Five strictly correlated electrons in a harmonic wire

On a continuous line, ρ is the density of oscillator levels of unit length, occupied by 2 in n = 0, 1 in n = 1, 1 in n = 2 and 1 in n = 3. Pairs at distance d repel with w = 1/(d + 1). V is the least mean repulsion of any plan, a joint distribution of the five positions with density ρ.

Bounds on the repulsion are rounded outwards (lower ones down, upper ones up), but the terms of a sum to the nearest. Gaps come from the printed numbers.

Let N(x) be the mean number to the left of x. For falling, convex w, Seidl's plan is optimal (Colombo, De Pascale and Di Marino): draw t uniformly from (0, 1), and put the electrons where N(x) = t, t + 1, t + 2, t + 3 and t + 4. It keeps the count in every interval as steady as whole numbers allow. Here the electrons' territories meet at x = −1.20, −0.35, 0.35 and 1.20.

To bound its energy, cut t into K equal slices. Since w is convex, a pair's mean repulsion in a slice is at least w at its mean distance (Jensen), and at most the chord of w there, drawn across all distances that the positions' ranges allow (w at the least, if they are unbounded). For K = 5, with the chords from unrounded positions:
t | ranges of the positions | mean positions | repulsion ≥ | ≤
0 to 0.2 | −∞ to −2.23, −1.20 to −0.99, −0.35 to −0.21, 0.35 to 0.50, 1.20 to 1.43 | −2.536, −1.093, −0.283, 0.424, 1.316 | 0.4093 + 0.3074 + 0.2525 + 0.2061 + 0.5525 + 0.3973 + 0.2933 + 0.5858 + 0.3848 + 0.5285 ≥ 3.917 | 4.110
0.2 to 0.4 | −2.23 to −1.92, −0.99 to −0.81, −0.21 to −0.07, 0.50 to 0.64, 1.43 to 1.67 | −2.062, −0.895, −0.142, 0.569, 1.550 | 0.4615 + 0.3425 + 0.2754 + 0.2168 + 0.5705 + 0.4058 + 0.2903 + 0.5845 + 0.3715 + 0.5048 ≥ 4.023 | 4.053
0.4 to 0.6 | −1.92 to −1.67, −0.81 to −0.64, −0.07 to 0.07, 0.64 to 0.81, 1.67 to 1.92 | −1.790, −0.723, 0.000, 0.723, 1.790 | 0.4838 + 0.3584 + 0.2847 + 0.2183 + 0.5804 + 0.4088 + 0.2847 + 0.5804 + 0.3584 + 0.4838 ≥ 4.041 | 4.069
0.6 to 0.8 | −1.67 to −1.43, −0.64 to −0.50, 0.07 to 0.21, 0.81 to 0.99, 1.92 to 2.23 | −1.550, −0.569, 0.142, 0.895, 2.062 | 0.5048 + 0.3715 + 0.2903 + 0.2168 + 0.5845 + 0.4058 + 0.2754 + 0.5705 + 0.3425 + 0.4615 ≥ 4.023 | 4.053
0.8 to 1 | −1.43 to −1.20, −0.50 to −0.35, 0.21 to 0.35, 0.99 to 1.20, 2.23 to ∞ | −1.316, −0.424, 0.283, 1.093, 2.536 | 0.5285 + 0.3848 + 0.2933 + 0.2061 + 0.5858 + 0.3973 + 0.2525 + 0.5525 + 0.3074 + 0.4093 ≥ 3.917 | 4.110

Averaging over the slices, with the last upper bound standing for V in gap/V:
K | V ≥ | V ≤ | gap/V | time
1 | 3.97 | 6.04 | 52% | 0.03 s
2 | 3.98 | 4.47 | 12% | 0.04 s
5 | 3.9842 | 4.0790 | 2.4% | 0.09 s
20 | 3.9868 | 3.9974 | 0.27% | 0.3 s
100 | 3.98715 | 3.98834 | 0.030% | 2 s
500 | 3.987196 | 3.987362 | 0.0042% | 8 s

The dual certificate is the Kantorovich potential u, whose slope at x is the leftward force from the other electrons when one is at x. With u(−∞) = 0, uncertified and from unrounded positions:
x | ρ | N(x) | the others | u′ | u
−3 | 0.058 | 0.013 | −1.2, −0.3, 0.4, 1.2 | 0.29 | 1.05
−2.5 | 0.29 | 0.090 | −1.1, −0.3, 0.4, 1.3 | 0.38 | 1.22
−2 | 0.70 | 0.339 | −0.9, −0.1, 0.6, 1.6 | 0.46 | 1.43
−1.5 | 0.85 | 0.743 | −0.5, 0.2, 0.9, 2.1 | 0.53 | 1.68
−1 | 1.0 | 1.189 | −2.2, −0.2, 0.5, 1.4 | 0.36 | 1.92
−0.5 | 1.4 | 1.794 | −1.4, 0.2, 1.0, 2.2 | 0.31 | 2.10
0 | 1.4 | 2.500 | −1.8, −0.7, 0.7, 1.8 | 0.00 | 2.16
0.5 | 1.4 | 3.206 | −2.2, −1.0, −0.2, 1.4 | −0.31 | 2.10
1 | 1.0 | 3.811 | −1.4, −0.5, 0.2, 2.2 | −0.36 | 1.92
1.5 | 0.85 | 4.257 | −2.1, −0.9, −0.2, 0.5 | −0.53 | 1.68
2 | 0.70 | 4.661 | −1.6, −0.6, 0.1, 0.9 | −0.46 | 1.43
2.5 | 0.29 | 4.910 | −1.3, −0.4, 0.3, 1.1 | −0.38 | 1.22
3 | 0.058 | 4.987 | −1.2, −0.4, 0.3, 1.2 | −0.29 | 1.05